Certified bond orders and spin correlations of a C₁₂H₁₀ hydrocarbon with one square and one hexagon in the Hubbard model

The molecule is C₁₂H₁₀, with the SMILES C=Cc1ccc(C2=CC=C2)cc1. Its 12 carbons, numbered in that order, have one π orbital each, and the 13 bonds are 1–2–…–10, 11–12, 3–12, 6–11 and 7–10. The Hamiltonian is H = −t Σ hᵢⱼ + U Σ nᵢ↑nᵢ↓, where hᵢⱼ = Σσ (c†ᵢσ cⱼσ + h.c.) hops along a bond. Here t = 1 and U = 6, so energies are in units of t.

Consider the lowest state of this finite lattice model with 12 π electrons and total spin S = Sᶻ = 0, or the equal mixture if there are several. We bound its expectation values of 11 local operators X, such as h₁₂, n₁↑n₁↓ and S₁·S₂. A bond's order is ⟨hᵢⱼ⟩/2.

Bounds are rounded outwards (lower ones down, upper ones up, after a tiny safety margin that can shift even round values). Ratios and percentages come from the printed numbers.

The Hückel levels are ±2.334, ±2, ±1.414, ±1, ±0.742 and 0 (twice), so 12 free electrons leave an open shell, with two in the two orbitals at 0. A Lanczos vector of spin 0 over 853,776 determinants shows that the lowest singlet has ⟨H⟩ ≤ −5.3261, against −4.1469 for the best determinant found, a correlation energy of 1.1792. So that singlet's ⟨X⟩ lies between the least and greatest values over all moments that obey its ceiling on ⟨H⟩, make ⟨A†B⟩ a positive semidefinite matrix, and have ⟨A†Z⟩ = 0 for Z = Σnᵢ − 12 and the total Sᶻ and S⁺. They are also invariant under spin rotations, particle–hole conjugation and the four permutations of the atoms that preserve H. A and B run over 1, cᵢσ, nᵢ, nᵢ↑nᵢ↓, cᵢ↑cᵢ↓ and the spins Sᵢ and the families below, together with adjoints, spin-rotated images and i ↔ j.

level | added | moments | ⟨H⟩ ≥ | room under the ceiling | room/correlation energy | seconds for all X
1 | nᵢ↓cᵢ↑ on the 12 atoms | 246 | −6.6252 | 1.2991 | 110% | 2.5
2 | Sᶻᵢcⱼ↑ + S⁻ᵢcⱼ↓ on the 13 bonds; Sᶻᵢcₖ↑ + S⁻ᵢcₖ↓ on the 15 pairs i, k two bonds apart | 801 | −5.5873 | 0.2612 | 22% | 17
3 | Sᶻᵢ(nⱼ↓ − ½)cⱼ↑ + S⁻ᵢ(nⱼ↑ − ½)cⱼ↓ on the 13 bonds; c†ᵢσ cⱼσ′ and cᵢσ cⱼσ′ on the 13 bonds; nᵢcⱼ↑ on the 13 bonds | 1916 | −5.4696 | 0.1435 | 12% | 130
4 | stationarity conditions, ⟨[H, A†B]⟩ = 0, true of any eigenstate, for A and B of the form cᵢ↑ or nᵢ↓cᵢ↑ | 1958 | −5.4682 | 0.1421 | 12% | 150

Each end of each interval on ⟨X⟩ has its own verified certificate.

X | level 1 | level 2 | level 3 | level 4 | symmetry-averaged trial state
h₁₂ | [−0.60, 1.96] | [0.29, 1.59] | [0.478, 1.463] | [0.650, 1.122] | 1.045
h₂₃ | [−0.65, 1.82] | [0.00, 1.27] | [0.130, 1.098] | [0.211, 0.936] | 0.525
h₃₄ | [−0.18, 1.39] | [0.36, 1.13] | [0.459, 1.042] | [0.553, 0.951] | 0.776
h₄₅ | [−0.15, 1.71] | [0.47, 1.32] | [0.559, 1.200] | [0.676, 1.083] | 0.843
h₅₆ | [−0.18, 1.39] | [0.35, 1.12] | [0.458, 1.038] | [0.544, 0.947] | 0.771
h₁₂ − h₂₃ | [−1.86, 2.12] | [−0.72, 1.35] | [−0.438, 1.150] | [−0.236, 0.895] | 0.520
n₁↑n₁↓ | [−0.01, 0.28] | [0.003, 0.113] | [0.009, 0.091] | [0.025, 0.065] | 0.041
n₆↑n₆↓ | [0.00, 0.33] | [0.025, 0.154] | [0.036, 0.136] | [0.059, 0.120] | 0.077
S₁·S₂ | [−0.76, 0.76] | [−0.73, −0.09] | [−0.709, −0.278] | [−0.673, −0.286] | −0.614
S₂·S₃ | [−0.75, 0.75] | [−0.58, 0.17] | [−0.502, 0.089] | [−0.488, 0.086] | −0.170
S₈·S₁₀ | [−0.75, 0.75] | [−0.25, 0.24] | [−0.070, 0.227] | [−0.066, 0.215] | 0.203

No level proves that bond 1–2 has a higher order than 2–3 or that the spins on atoms 8 and 10 are ferromagnetically correlated, as in the trial state. Subtracting level 4's intervals of h₁₂ and h₂₃ would give [−0.286, 0.911], 1.06 times as wide as bounding the difference itself. Stationarity narrows the intervals by 3% for S₂·S₃ up to 52% for h₁₂.

A worse trial state raises the ceiling. At level 3 the interval for h₂₃ then grows like this:

ceiling raised by | room | interval | width/√room
0 | 0.1435 | [0.130, 1.098] | 2.6
0.1 | 0.2435 | [0.009, 1.243] | 2.5
0.4 | 0.5435 | [−0.229, 1.524] | 2.4
2 | 2.1435 | [−1.021, 1.983] | 2.1

From the first row to the third, the width goes as the room to the power 0.45, near the ½ expected if the least energy at fixed ⟨X⟩ is quadratic in ⟨X⟩.